Is there a gap in a qubit chain with the moves 010 ↔ 100 and 011 ↔ 110?

Each site of an infinite chain has the states |0⟩, |1⟩, and H = Σhᵢ, where hᵢ acts on 3 consecutive sites as P₁ + P₂ + P₃, with orthogonal projectors on
P₁: 3|010⟩ − 2|100⟩
P₂: |011⟩ − 2|110⟩
P₃: |001⟩
Bound Δ, the infimum of the positive spectrum over all finite defects and domain walls between zero-energy states.

All bounds are rounded outwards (lower ones down, upper ones up). The percentage width comes from the printed bounds, as does the percentage after “at least”, which is rounded down.

The moves conserve the count N(1). Up to period 3, the repeating patterns on which no term acts are 0 and 1.

Upper bounds. H maps a finite defect in such patterns only to other shapes and positions of it, and any positive level among these is at least Δ (z is the Bloch phase per step, tried at ±1). A search of hundreds of defects for low levels gave these examples:
- …000 1 000… only hops, in steps of 1. On it 13H = 26 − 6z − 6z⁻¹. At z = 1 this is 14/13.
- …111 0 111… only hops, in steps of 2. On it 5H = 5 − 2z − 2z⁻¹. At z = 1 this is 1/5.

On 4 sites, h₁+h₂ splits the strings on which it acts into connected classes:
0001: 1
0010 0100 1000: [[22,−6,0], [−6,13,−6], [0,−6,4]]/13, characteristic polynomial (x − 1)(169x² − 338x + 16), eigenvalues (13 − 3√17)/13, 1, (13 + 3√17)/13
0011 0110 1010 1100: [[78,−26,0,0], [−26,65,0,−26], [0,0,45,−30], [0,−26,−30,72]]/65, characteristic polynomial 325x⁴ − 1300x³ + 1753x² − 906x + 144, eigenvalues 0.286, 0.689, 1.31, 1.71
0101 1001: [[9,−6], [−6,17]]/13, characteristic polynomial 13x² − 26x + 9, eigenvalues (13 − 2√13)/13, (13 + 2√13)/13
0111 1101 (and 1 more with this spectrum): [[1,−2], [−2,4]]/5, eigenvalues 0, 1

On 5 sites, h₁+h₂+h₃ has these lowest classes:
00001: 1
00010 00100 01000 10000: [[22,−6,0,0], [−6,26,−6,0], [0,−6,13,−6], [0,0,−6,4]]/13, characteristic polynomial (x − 1)(169x³ − 676x² + 656x − 32), eigenvalues 0.0515, 1, 1.51, 2.44
00011 00110 01010 01100 10010 10100 11000: [[78,−26,0,0,0,0,0], [−26,130,0,−26,0,0,0], [0,0,90,−30,−30,0,0], [0,−26,−30,85,0,0,−26], [0,0,−30,0,130,−30,0], [0,0,0,0,−30,65,−30], [0,0,0,−26,0,−30,72]]/65, eigenvalues 0.345, 0.838, 1.06, 1.19, …
00101 01001 10001: [[22,−6,0], [−6,26,−6], [0,−6,17]]/13, eigenvalues 1, 20/13, 32/13
00111 01101 10101 11001: [[78,−26,0,0], [−26,65,0,−26], [0,0,45,−30], [0,−26,−30,137]]/65, characteristic polynomial 325x⁴ − 1625x³ + 2693x² − 1739x + 378, eigenvalues 0.490, 0.689, 1.46, 2.37
01011 01110 10011 10110 11010 11100: [[58,−26,−30,0,0,0], [−26,65,0,0,−26,0], [−30,0,98,−26,0,0], [0,0,−26,65,0,−26], [0,−26,0,0,97,−30], [0,0,0,−26,−30,72]]/65, characteristic polynomial (5x − 3)(5x − 7)(325x⁴ − 1625x³ + 2708x² − 1664x + 288), eigenvalues 0.281, 3/5, 0.842, 7/5, …
01111 11011 11110: [[1,−2,0], [−2,5,−2], [0,−2,4]]/5, eigenvalues 0, 3/5, 7/5

A short certificate, checked exactly, is M = 0.2{h₁,h₂} + 0.49{h₂,h₃} + 0.31{h₃,h₄} + 0.41{h₁,h₃} + 0.59{h₂,h₄} + {h₁,h₄} + ΣᵢΣ_P aᵢ(P) Pᵢ ≥ 0, where h = ΣP:
projector | a₁, a₂, a₃, a₄ | 1 − Σa
P₁ | 0.3, 0.6, −0.05, −0.01 | 0.16
P₂ | 0.13, 0.25, 0.21, 0.25 | 0.16
P₃ | 0.2, 0.3, 0.33, 0.01 | 0.16
The anticommutators have total weight 1 at each distance up to 3, as in H², and farther terms commute and have products ≥ 0. So the translates of M add up to at most H² − 0.16H, and Δ ≥ 0.16.

Lower bounds. Let εₘ be the least nonzero level of m consecutive terms with open ends. Terms more than 2 apart commute, so their products are ≥ 0, and ‖h‖ ≤ 1. Squaring the block and adding its translates, as Knabe did, then gives Δ ≥ (mεₘ − 2²)/(m − 2), which no length below makes positive. More flexibly, a semidefinite program makes Σᵢⱼhᵢhⱼ/(m − |i − j|) − γΣhᵢ/m + Y⊗1 − 1⊗Y ≥ 0 on the block, where Y acts on the excited states of m − 1 terms, within each class of strings that they connect. Over all translates Y cancels and only distant products are missing, so H² ≥ γH and Δ ≥ γ.
m | largest matrix | εₘ ≥ | in the class of | unknowns in Y | γ | seconds
3 | 7 | 0.0514 | 00010 | 22 | 0.199999 | 0.04
4 | 13 | 0.0516 | 000010 | – | not run | 0.01
5 | 24 | 0.0516 | 0000010 | – | not run | 0.02
6 | 46 | 0.0516 | 00000010 | – | not run | 0.03
7 | 86 | 0.0516 | 000000010 | – | not run | 0.03
8 | 166 | 0.0516 | 0000000010 | – | not run | 0.08
9 | 314 | 0.0516 | 00000000010 | – | not run | 0.3

What mattered at m = 3. Each version of that inequality is limited by a worst block state (uncertified), whose products at distance 0, 1, … add up to about the best γ, in units of its energy. With Y = 0 it has 50, 17, 33% of its energy on successive terms, whereas Y forces equal shares.
version | % of its energy in the leading parts of h | products by distance | γ
Y = 0 | P₁: 57, P₂: 28, P₃: 15 | 1.000, −0.424, −0.902 | none
full | P₂: 100 | 1.000, ≈0, −0.800 | 0.199999

So 0.199999 ≤ Δ ≤ 1/5, a width of under 0.001% of the upper bound. The level ε₉ ≤ 0.0517, with 41, 55, 4, <1, ≈0, ≈0, ≈0, ≈0, ≈0% of its energy on successive terms, lies at least 74% below Δ: the ends put it inside the bulk gap.